Bounds on ground-state correlations in the Hubbard model on the checkerboard lattice at n = 7/6

Spin-½ electrons move on an infinite two-dimensional lattice with sites A and B in each cell. Each cell's bonds, with the far end's cell offset in brackets, are of two types:
  α (sides): A–B, A–B(1,0), B–A(0,1), A–B(1,−1), with t = 1
  β (diagonals): A–A(1,0), B–B(0,1), with t = 0.5
Each site has six bonds.

  H = −Σ_bonds t T_ij + Σ_sites U d_i,

with T_ij = Σ_σ (c†_iσ c_jσ + h.c.), n_i = n_i↑ + n_i↓ and d_i = n_i↑ n_i↓. Here U = 10. There are n = 7/6 electrons per site, or 7/3 per cell, and e is the ground-state energy per site. What can be proved about ⟨d(A00)⟩ and ⟨S(A00)·S(A10)⟩, with S_i the spin at i, and about other local means, in any ground state averaged over the translations and point symmetries of H? Sites are named by position, so B10 is site B of cell (1,0).

Bounds and proved ranges are rounded outwards (lower ends down, upper ends up). Percentages and ratios come from the printed numbers.

Averaging also over spin rotations changes none of the means bounded here. The state's expectation values (moments) have the given density, and obey four more kinds of constraint. Minimizing and maximizing a mean over all symmetric moments that do so is a semidefinite program, whose dual certifies the range.

Positivity: ⟨O†O⟩ ≥ 0 for every O on one bond, and for all linear combinations of the following. Operators are taken from windows: those of radius 0 and 1, counted in bonds, around the sites A01 B01 B10 A11 B11 hold 5 and 18 sites. The largest supplies c_i; b_i. That of radius 0 supplies S_i; {n_i, n_i²}; c_i c_i; c†_i c_j; c_i c_j; ñ_i c_j; S_i c_j; c†_i c_j c_j; S_i S_j; S_i c_l. Here a pair i, j is a bond; l is two bonds from i; ñ_i = n_i − 1; b_iσ = (2n_i,−σ − 1)c_iσ. Adjoints and all spin components are included. Positivity is also imposed for all O on the sites A01 B10 A11 B11. These involve 845 moments and give e ≥ 0.629.

Energy: a ground state lies below every trial state. Uncorrelated sites, filled at random so as to minimize just the on-site terms, have energy 5/3. A Hartree–Fock state in a doubled cell (local spins up to 0.46, a net spin of 0.17 per site, densities that differ by up to 0.28 on equivalent sites) gives e ≤ 1.007. Separate strips holding 7/9 of the bonds, in matrix-product states of bond dimension 120, give e ≤ 0.935. So the moments' energy is held below 0.935.

Stationarity: ⟨[H, O]⟩ = 0 for every number-conserving O. A search among O of low degree gave nine independent equations with no new moments. Examples follow. We write P_ij = c†_i↑ c†_i↓ c_j↓ c_j↑ + h.c., X_ij = Σ_σ (c†_iσ c_jσ + h.c.) n_i,−σ, Y_ij = Σ_σ (c†_iσ c_jσ + h.c.)(n_i,−σ − n_j,−σ)², S_ij = ½ c†_i σ c_j + h.c. (σ being the Pauli matrices) and R_kij = c†_k↑ c†_k↓ (c_i↓ c_j↑ + c_j↓ c_i↑) + h.c.
O = Σ_σ n_i,−σ c†_iσ c_jσ − h.c., with i = B10, j = A10, gives after merging equivalent terms
  4⟨d(A10)⟩ − ⟨n(A10) n(B10)⟩ + 4⟨S(A10)·S(B10)⟩ + 2⟨P(A10,B10)⟩ + 0.5⟨X(A10,B10)⟩ + 5⟨Y(A10,B10)⟩ + ⟨X(A10,A11)⟩ + 0.5⟨X(A10,B11)⟩ + ⟨X(B10,B11)⟩ + ⟨X(A01,A10)⟩ − 0.5⟨n(B10) T(A10,A11)⟩ + 2⟨S(B10)·S(A10,A11)⟩ + ⟨R(B10,A10,A11)⟩ − 0.25⟨n(B10) T(A10,B11)⟩ + ⟨S(B10)·S(A10,B11)⟩ + 0.5⟨R(B10,A10,B11)⟩ − 0.25⟨n(A00) T(A10,B10)⟩ − 0.5⟨n(B10) T(A00,A10)⟩ + ⟨S(A00)·S(A10,B10)⟩ + 2⟨S(B10)·S(A00,A10)⟩ + 0.5⟨R(A00,A10,B10)⟩ + ⟨R(B10,A00,A10)⟩ − 0.5⟨n(B10) T(A01,A10)⟩ + 2⟨S(B10)·S(A01,A10)⟩ + ⟨R(B10,A01,A10)⟩ = 0.
Without stationarity, the moments found at the lowest and highest ⟨d(A00)⟩ make it −0.84 and 1.78.
O = Σ_σ n_i,−σ c†_iσ c_jσ − h.c., with i = A20, j = A10, gives after merging equivalent terms
  2⟨d(A10)⟩ − 0.5⟨n(A10) n(A20)⟩ + 2⟨S(A10)·S(A20)⟩ + ⟨P(A10,A20)⟩ + 5⟨Y(A10,A20)⟩ + 2⟨X(A10,B20)⟩ + 2⟨X(A20,B10)⟩ + 0.5⟨X(A00,A20)⟩ − ⟨n(A10) T(A20,B20)⟩ + 4⟨S(A10)·S(A20,B20)⟩ + 2⟨R(A10,A20,B20)⟩ − 0.25⟨n(A20) T(A10,A30)⟩ + ⟨S(A20)·S(A10,A30)⟩ + 0.5⟨R(A20,A10,A30)⟩ − ⟨n(A20) T(A10,B30)⟩ + 4⟨S(A20)·S(A10,B30)⟩ + 2⟨R(A20,A10,B30)⟩ = 0.
Without stationarity, the moments found at the lowest and highest ⟨d(A00)⟩ make it −0.45 and −0.10.

Stability: the state is a ground state of H − μN for some chemical potential μ, so ⟨O†[H − μN, O]⟩ ≥ 0. This is imposed for linear combinations of one-site operators from the window of radius 0. Since μ is unknown, they have to conserve N. For Hermitian O it is the sum rule ⟨[O, [H, O]]⟩ ≥ 0:
  O = d(A00) gives 4⟨X(A00,B00)⟩ + ⟨X(A00,A10)⟩ ≥ 0;
  O = n(A00) gives 4⟨T(A00,B00)⟩ + ⟨T(A00,A10)⟩ ≥ 0.

The table has the proved ranges as constraints are added, and then as some are weakened again.
constraints | ⟨d(A00)⟩ | ⟨S(A00)·S(A10)⟩ | seconds
single bonds and energy | 0.166 to 0.468 | −0.625 to 0.209 | <0.1
positivity and energy | 0.166 to 0.248 | −0.501 to 0.184 | 5
+ stationarity | 0.167 to 0.235 | −0.498 to 0.179 | 4
+ stability | 0.167 to 0.235 | −0.498 to 0.179 | 5
all four, with the mean-field ceiling 1.007 | 0.166 to 0.244 | −0.533 to 0.184 | 5
no energy ceiling | 0.166 to 0.584 | −0.608 to 0.209 | 5
no energy ceiling and no stability | 0.166 to 0.584 | −0.608 to 0.209 | 5
For ⟨d(A00)⟩, stationarity narrows the range by 17%. With no ceiling it is 6.1 times as wide. For ⟨S(A00)·S(A10)⟩, stationarity narrows the range by 1.2%. With no ceiling it is 1.2 times as wide.

With all constraints, the proved ranges are these, beside uncertified values.
mean | bonds apart | proved range | best trial state | mean field
⟨d(A00)⟩ | 0 | 0.167 to 0.235 | 0.188 | 0.184
⟨T(A00,A10)⟩ | 1 | −0.303 to 0.676 | 0.184 | 0.178
⟨T(A00,B00)⟩ | 1 | 0.254 to 0.704 | 0.425 | 0.374
⟨T(B01,B10)⟩ | 2 | −0.581 to 0.461 | −0.065 | −0.010
⟨T(B00,B10)⟩ | 2 | −0.671 to 0.485 | −0.161 | −0.014
⟨S(A00)·S(A10)⟩ | 1 | −0.498 to 0.179 | 0.016 | 0.155
⟨S(A00)·S(B00)⟩ | 1 | −0.289 to 0.156 | −0.103 | −0.034
⟨S(B00)·S(A10)⟩ | 2 | −0.552 to 0.197 | −0.010 | −0.024
⟨S(B00)·S(B10)⟩ | 2 | −0.551 to 0.194 | −0.041 | −0.001
⟨n(A00) n(A10)⟩ | 1 | 1.245 to 1.487 | 1.349 | 1.357
⟨n(A00) n(B00)⟩ | 1 | 1.246 to 1.437 | 1.338 | 1.335
⟨n(B00) n(B10)⟩ | 2 | 1.173 to 1.542 | 1.356 | 1.348
⟨n(B00) n(A10)⟩ | 2 | 1.173 to 1.546 | 1.359 | 1.361
⟨n(B01) n(B10)⟩ | 2 | 1.173 to 1.541 | 1.358 | 1.350
⟨P(A00,B00)⟩ | 1 | −0.038 to 0.070 | 0.011 | 0.009
⟨P(A00,A10)⟩ | 1 | −0.084 to 0.075 | 0.0004 | −0.001

The sign of the spin correlation is left open for ⟨S(A00)·S(A10)⟩, ⟨S(A00)·S(B00)⟩, ⟨S(B00)·S(A10)⟩ and ⟨S(B00)·S(B10)⟩. The ranges exclude none of the mean-field values. The energy itself is known to 42% of the 0.732 gained over the uncorrelated sites: 0.629 ≤ e ≤ 0.935.